Intermediate Hamiltonians for a hypernuclear Woods–Saxon well

In the continuum in three dimensions, H = −18∇² + V(r), in MeV and fm, with V(r) = −28/(1 + e^((r − 6.25)/0.625)). Bound the lowest level E with ℓ = 2 and with ℓ = 3, by splitting off a solvable Coulomb Hamiltonian H₀ and projecting the rest on N functions. Errors, in brackets, are relative to the binding energy.

Bounds are rounded outwards (lower ones down, upper ones up), and the Sturmians' κ and Z in the safe direction. Errors come from the printed numbers.

Write H = H₀ + W with W > 0. By Cauchy–Schwarz, W ≥ Σ|i⟩(B⁻¹)ᵢⱼ⟨j| for any N functions, where Bᵢⱼ = ⟨i|1/W|j⟩. Bazley takes H₀'s lowest eigenstates, so the levels are bounded below by those of an N×N matrix, but capped at the first level of H₀ that is left out. Ritz's upper bound uses ⟨i|W|j⟩ in place of B⁻¹. Integrals and eigenvalues are enclosed in interval arithmetic, and errors are measured from the middle of a validated node count's interval. The tables give that matrix's lowest eigenvalue, the cap, and the resulting bounds.

For ℓ = 2, −13.9548 < E < −13.9547, and the next level is between −0.5452 and −0.5451. The base potential −131/r leaves W = 131/r − 28/(1 + e^(1.6r − 10)). H₀'s levels begin −17161/648, −17161/1152 and about −9.53389, and its first two reduced radial functions are r³e^(−131r/108) and (1 − 131r/432)r³e^(−131r/144). In the first, ⟨1/W⟩ ≈ 0.1010113, whose inverse 9.89988 replaces ⟨W⟩ ≈ 25.6183. For N = 2, with normalized functions, B ≈ [[0.1010113, −0.08527576], [−0.08527576, 0.2035764]] and B⁻¹ ≈ [[15.3162, 6.41578], [6.41578, 7.59966]].
N | matrix's lowest | cap | lower | Ritz | lower, next level
1 | −16.58 | −14.8967 | −16.6 (19%) | −0.8 (94%) | −14.9 (2630%)
2 | −15.93 | −9.53389 | −16.0 (15%) | −11.9 (15%) | −9.54 (1650%)
3 | −15.30 | −6.62076 | −15.3 (9.6%) | −13.15 (5.8%) | −6.63 (1120%)
4 | −14.99 | −4.86423 | −15.0 (7.5%) | −13.48 (3.4%) | −4.87 (793%)
6 | −14.750 | −2.94256 | −14.75 (5.7%) | −13.69 (1.9%) | −2.95 (441%)

The deeper base −280/r, tuned for N = 6, has the levels −9800/81, −1225/18 and −392/9. In its lowest state, ⟨1/W⟩ ≈ 0.00572455, whose inverse 174.686 replaces ⟨W⟩ ≈ 213.992. For N = 2, with normalized functions, B ≈ [[0.005724547, −0.002323736], [−0.002323736, 0.01396484]] and B⁻¹ ≈ [[187.340, 31.1732], [31.1732, 76.7956]].
N | matrix's lowest | cap | lower | Ritz | lower, next level
1 | 53.70 | −1225/18 | −68.1 (388%) | 94 (774%) | −68.1 (12400%)
2 | −4.90 | −392/9 | −43.6 (212%) | 1.5 (111%) | −43.6 (7900%)
3 | −13.94575 | −2450/81 | −30.3 (117%) | −13.49 (3.3%) | −30.3 (5460%)
4 | −13.9700 | −200/9 | −22.3 (60%) | −13.62 (2.4%) | −22.3 (3990%)
6 | −13.9883 | −9800/729 | −13.989 (0.25%) | −13.80 (1.1%) | −13.5 (2380%)
The cap sets the lower bound on E at N = 1, 2, 3 and 4.

Bound Coulomb states are not complete, but the Sturmians Sₙ, which are r³ e^(−κr) times Laguerre polynomials orthonormal in the weight 1/r, are. With a base −Z/r, they make H₀ + 18κ² diagonal, with entries 36κ(n + 3) − Z for n = 0, 1, …. Projecting W on Sₙ/r then proves E ≥ −18κ² if that diagonal plus B⁻¹ is positive, and no omitted entry is negative. Any Z ≥ 124 keeps W positive, and Z is taken about as large as the omitted entries allow. The Ritz column uses its own κ, at which −18κ² is its result. For N = 1, κ = 0.926 and Z = 133 give the entries −32.992 and 0.344, and B⁻¹ ≈ 33.1290 lifts the first to 0.14. For N = 2, κ = 0.895 and Z = 161 give the entries −64.34, −32.12 and 0.1. Then B ≈ [[0.01477044, −0.003662622], [−0.003662622, 0.01334296]], and the sum [[8.30773, 19.9417], [19.9417, 48.2999]] has determinant 3.6.
N | κ | Z | lower | Sturmian Ritz | time
1 | 0.926 | 133 | −15.5 (11%) | −11.7 (16%) | 0.1 s
2 | 0.895 | 161 | −14.42 (3.3%) | −12.1 (13%) | 0.3 s
3 | 0.8865 | 191 | −14.15 (1.4%) | −13.53 (3.0%) | 0.6 s
4 | 0.8828 | 222 | −14.029 (0.53%) | −13.56 (2.8%) | 0.7 s
6 | 0.88114 | 285 | −13.976 (0.15%) | −13.866 (0.64%) | 1.2 s
From below, six Sturmians beat the best result with six bound states.

For ℓ = 3, −8.2240 < E < −8.2239. With the base −131/r, H₀'s levels begin −17161/1152, −17161/1800 and about −6.62076, and its first two reduced radial functions are r⁴e^(−131r/144) and (1 − 131r/720)r⁴e^(−131r/180). In the first, ⟨1/W⟩ ≈ 0.2417624, whose inverse 4.13629 replaces ⟨W⟩ ≈ 8.55739. For N = 2, with normalized functions, B ≈ [[0.241762, 0.0302510], [0.0302510, 0.0908189]] and B⁻¹ ≈ [[4.31619, −1.43769], [−1.43769, 11.4898]].
N | matrix's lowest | cap | lower | Ritz
1 | −10.7604 | −9.53389 | −10.77 (31%) | −6.33 (23%)
2 | −10.743 | −6.62076 | −10.75 (31%) | −6.34 (23%)
3 | −10.742 | −4.86423 | −10.75 (31%) | −6.41 (22%)
4 | −10.729 | −3.72418 | −10.73 (30%) | −6.51 (21%)
6 | −10.689 | −2.38347 | −10.69 (30%) | −6.65 (19%)

The deeper base −240/r, tuned for N = 6, has the levels −50, −32 and −200/9. In its lowest state, ⟨1/W⟩ ≈ 0.0173814, whose inverse 57.5328 replaces ⟨W⟩ ≈ 72.3274. For N = 2, with normalized functions, B ≈ [[0.01738138, −0.007487648], [−0.007487648, 0.03366799]] and B⁻¹ ≈ [[63.6288, 14.1508], [14.1508, 32.8489]].
N | matrix's lowest | cap | lower | Ritz
1 | 7.53 | −32 | −32.0 (289%) | 22.4 (372%)
2 | −8.2878 | −200/9 | −22.3 (171%) | −7.44 (9.5%)
3 | −8.2942 | −800/49 | −16.33 (99%) | −7.55 (8.2%)
4 | −8.3101 | −12.5 | −12.50 (52%) | −7.69 (6.5%)
6 | −8.321002 | −8 | −8.322 (1.2%) | −7.88 (4.2%)
The cap sets the lower bound on E at N = 1, 2, 3 and 4.

With Sturmians, the entries are 36κ(n + 4) − Z. For N = 1, κ = 0.749 and Z = 134 give the entries −26.144 and 0.82, and B⁻¹ ≈ 26.1629 lifts the first to 0.019. For N = 2, κ = 0.71 and Z = 152 give the entries −49.76, −24.2 and 1.36. Then B ≈ [[0.01927590, 0.004879243], [0.004879243, 0.01132314]], and the sum [[8.46962, −25.0917], [−25.0917, 74.9270]] has determinant 5.0.
N | κ | Z | lower | Sturmian Ritz | time
1 | 0.749 | 134 | −10.10 (23%) | none found | 0.1 s
2 | 0.71 | 152 | −9.08 (10%) | −6.78 (18%) | 0.3 s
3 | 0.691 | 173 | −8.60 (4.6%) | −7.07 (14%) | 0.5 s
4 | 0.6833 | 196 | −8.41 (2.3%) | −7.41 (9.9%) | 0.9 s
6 | 0.6786 | 244 | −8.289 (0.79%) | −8.02 (2.5%) | 1.3 s
From below, six Sturmians beat the best result with six bound states.